Casimir bounds for spins 5/2 on a polyhedron of 11 triangles, 3 quadrilaterals and 3 pentagons

All 15 sites have spin s = 5/2. H = Σ J Sᵢ·Sⱼ over 30 bonds:
J = 4 on 6–7, 6–8, 7–15, 8–10, 9–10, 9–15
J = 3 on 1–2, 1–3, 1–10, 1–11, 2–5, 2–6, 4–5, 5–6, 5–14, 10–11, 11–13, 12–13, 13–14, 13–15, 14–15
J = 1 on 2–3, 3–4, 3–12, 4–12, 4–14, 7–8, 7–9, 8–9, 11–12
Bound E₀, the lowest of its 4.7×10¹¹ energies, by splitting H into solvable pieces.

Bounds, including those in the coupled state's steps, are rounded outwards (lower ones down, upper ones up). Gaps, the slack and its shares come from the printed numbers.

If H is a sum of pieces, E₀ is at least the sum of their lowest eigenvalues. S(A) sums the spins on the sites A, so S(A)² = Σ s(s+1) + 2Σ Sᵢ·Sⱼ. Two such spins of sizes a and b, coupled to c (written a ⊗ b → c), have S(A)·S(B) = [c(c+1) − a(a+1) − b(b+1)]/2. Images are under the 3 symmetries generated by (1 5 13)(2 14 11)(3 4 12)(6 15 10)(7 9 8).

Minimizing each bond, E₀ ≥ −15×3×(5/2)×(5/2 + 1) − 9×(5/2)×(5/2 + 1) − 6×4×(5/2)×(5/2 + 1) = −682.5. That would need S₁·S(2,3,10,11) = −4×8.75 = −35, below its minimum −27.5.

A star is a site with some of its neighbours. A linear program shares the couplings among stars:
  0.5 S₃·S(1,2,4,12) ≥ −0.5×(5/2)×(10 + 1) = −13.75; likewise S₄·S(3,5,12,14) and S₁₂·S(3,4,11,13)
  3 S₆·S(2,5,7,8) ≥ −3×(5/2)×(10 + 1) = −82.5; likewise S₁₀·S(1,8,9,11) and S₁₅·S(7,9,13,14)
  2.5 S₁·S(2,3,11) ≥ −2.5×(5/2)×(15/2 + 1) = −53.125; likewise S₅·S(2,4,14) and S₁₃·S(11,12,14)
  0.5 S₂·S(1,3,5) ≥ −0.5×(5/2)×(15/2 + 1) = −10.625; likewise S₁₁·S(1,12,13) and S₁₄·S(4,5,13)
  S₇·S(6,8,15) ≥ −(5/2)×(15/2 + 1) = −21.25; likewise S₈·S(6,9,10) and S₉·S(7,10,15)
Pairs in several pieces get their full J: 2.5 + 0.5 = 3 on 1–2, 1–3, 1–11; 2×0.5 = 1 on 2–3, 3–4; 3 + 1 = 4 on 6–7, 6–8 (and pairs equivalent by symmetry). So E₀ ≥ −3×13.75 − 3×82.5 − 3×53.125 − 3×10.625 − 3×21.25 = −543.75. No weights do better: ⟨Sᵢ·Sⱼ⟩ = −7.5 on 1–2, 1–3, 2–3; −6.25 on 1–10, 1–11, 2–6, 3–4, 6–8, 7–8; −8.75 on 6–7 (and images) obeys all such inequalities at this energy. But it makes S(1,2,3)² = 26.25 + 2×(−3×7.5) = −18.75, below its minimum 0.75.

Adding triangles:
  2 S₁·S(2,3) ≥ −2×(5/2)×(5 + 1) = −30; likewise S₅·S(4,14) and S₁₃·S(11,12)
  0.5 S(1,2,3)² ≥ 0.5×(1/2)×(3/2) = 0.375; likewise S(4,5,14)² and S(11,12,13)²
  1.5 S(1,10,11)² ≥ 1.5×(1/2)×(3/2) = 1.125; likewise S(2,5,6)² and S(13,14,15)²
  0.5 S(3,4,12)² ≥ 0.5×(1/2)×(3/2) = 0.375
  0.5 S(6,7,8)² ≥ 0.5×(1/2)×(3/2) = 0.375; likewise S(7,9,15)² and S(8,9,10)²
  3 S₇·S(6,15) ≥ −3×(5/2)×(5 + 1) = −45; likewise S₈·S(6,10) and S₉·S(10,15)
Pairs in several pieces get their full J: 2 + 1 = 3 on 1–2, 1–3; 3 + 1 = 4 on 6–7, 6–8 (and pairs equivalent by symmetry). Subtract the squares' s(s+1) terms, 24×8.75 = 210. So E₀ ≥ −3×30 + 3×0.375 + 3×1.125 + 0.375 + 3×0.375 − 3×45 − 210 = −429. Bicliques such as S(1,12)·S(3,11) gain nothing.

Any state's mean energy bounds E₀ from above. A collinear state with 2, 3, 5, 7, 8, 9, 11, 13 down frustrates 1–10, 2–3, 2–5, 4–12, 4–14, 7–8, 7–9, 8–9, 11–13, 14–15 and gives −6×25 − 11×18.75 − 3×6.25 + 6×6.25 + 4×18.75 = −262.5. In a coupled state Sᵢ acts as gᵢS(A) (projection theorem), with g = 1 at first. Joining A to B adds the energy K times the product S(A)·S(B), where K = Σ J gᵢgⱼ over the bonds between them:
  Align S(3,10) to 5: g = 1/2.
  Align S(6,15) to 5: g = 1/2.
  Align S(8,9) to 5: g = 1/2, inner bonds 1×6.25 = 6.25.
  Align S(11,12,14) to 15/2: g = 1/3, inner bonds 1×6.25 = 6.25.
  S(6,15) with S₇, 5 ⊗ 5/2 → 5/2: product (8.75 − 30 − 8.75)/2 = −15, K = 2×4×(1/2) = 4, energy −60; g scales by (30 − 15)/8.75 = 12/7 and −5/7.
  S(11,12,14) with S₁₃, 15/2 ⊗ 5/2 → 5: product (30 − 63.75 − 8.75)/2 = −21.25, K = 3×3×(1/3) = 3, energy −63.75; g scales by (63.75 − 21.25)/30 = 17/12 and −5/12.
  S(3,10) with S(6,7,15), 5 ⊗ 5/2 → 15/2: product (63.75 − 30 − 8.75)/2 = 12.5, K = 0, energy 0; g scales by (30 + 12.5)/63.75 = 2/3 and 1/3.
  S₂ with S(11,12,13,14), 5/2 ⊗ 5 → 15/2: product (63.75 − 8.75 − 30)/2 = 12.5, K = 0, energy 0; g scales by (8.75 + 12.5)/63.75 = 1/3 and 2/3.
  S(3,6,7,10,15) with S(8,9), 15/2 ⊗ 5 → 5/2: product (8.75 − 63.75 − 30)/2 = −42.5, K = 2×4×(2/7)×(1/2) + 2×1×(−5/21)×(1/2) + 2×4×(1/3)×(1/2) = 47/21, energy −3995/42; g scales by (63.75 − 42.5)/8.75 = 17/7 and −10/7.
  S₁ with S(3,6…10,15), 5/2 ⊗ 5/2 → 3: product (12 − 8.75 − 8.75)/2 = −2.75, K = 2×3×(17/21) = 34/7, energy −187/14; g scales by 1/2 and 1/2.
  S(1,3,6…10,15) with S(2,11,12,13,14), 3 ⊗ 15/2 → 9/2: product (24.75 − 12 − 63.75)/2 = −25.5, K > 2.00233, energy < −51.059; g scales by (12 − 25.5)/24.75 = −6/11 and 17/11.
  S(1,2,3,6…15) with S₄, 9/2 ⊗ 5/2 → 7: product (56 − 24.75 − 8.75)/2 = 11.25, K = 1×(−17/77) + 2×1×(289/594) = 1564/2079, energy 1955/231; g scales by (24.75 + 11.25)/56 = 9/14 and 5/14.
  S(1,2,3,4,6…15) with S₅, 7 ⊗ 5/2 → 9/2: product (24.75 − 56 − 8.75)/2 = −20, K = 3×(51/154) + 3×(5/14) + 3×(−459/3773) + 3×(289/924) > 2.63828, energy < −52.765.
So E₀ ≤ 2×6.25 − 60 − 63.75 − 3995/42 − 187/14 − 51.059 + 1955/231 − 52.765 < −315.08, with S = 9/2.

method | certified E₀ | relative gap to −339.98
30 bonds | ≥ −682.50 | 101%
+ 165 stars | ≥ −543.75 | 60%
+ 11 triangles | ≥ −429.00 | 26%
+ 6 bicliques | ≥ −429.00 | 26%
+ mixtures of S(A)², S(B)², S(A)·S(B) on pairs, ≤ 6 connected sites, stars or bicliques (0.8 s) | ≥ −372.43 | 9.5%
SDP, ⟨O†O⟩ ≥ 0 for O linear in the spins (35 moments, <0.1 s) | ≥ −409.89 | 21%
SDP, O quadratic (1890 moments, 7 s) | ≥ −348.66 | 2.6%
collinear | ≤ −262.50 | 23%
coupled | ≤ −315.08 | 7.3%
matrix-product state (80 multiplets kept, S = 9/2, 15 s) | ≤ −339.98 | 0

Uncertified ⟨Sᵢ·Sⱼ⟩, averaged over images, in the matrix-product state (coupled state in brackets): −5.23 (−5.86) on 1–2, −6.70 (−5.48) on 1–3, 1.05 (0.89) on 1–10, −5.39 (−5.91) on 1–11, 2.28 (2.76) on 2–3, −4.60 (−2.99) on 2–6, −2.14 (−0.09) on 3–4, −7.05 (−6.88) on 6–7, −7.05 (−6.88) on 6–8, 5.57 (5.46) on 7–8. The last split's slack, −339.98 + 429 = 89.02, divides among its pieces by how far their means in that state (from unrounded correlations) exceed their minima:
piece | mean | minimum | share with images
1.5 S(1,10,11)² | 12.6 | 1.125 | 39%
2 S₁·S(2,3) | −23.9 | −30 | 21%
0.5 S(6,7,8)² | 4.6 | 0.375 | 14%
0.5 S(1,2,3)² | 3.5 | 0.375 | 11%
3 S₇·S(6,15) | −42.3 | −45 | 9%
0.5 S(3,4,12)² | 6.7 | 0.375 | 7%
Rounding makes the shares total 101%.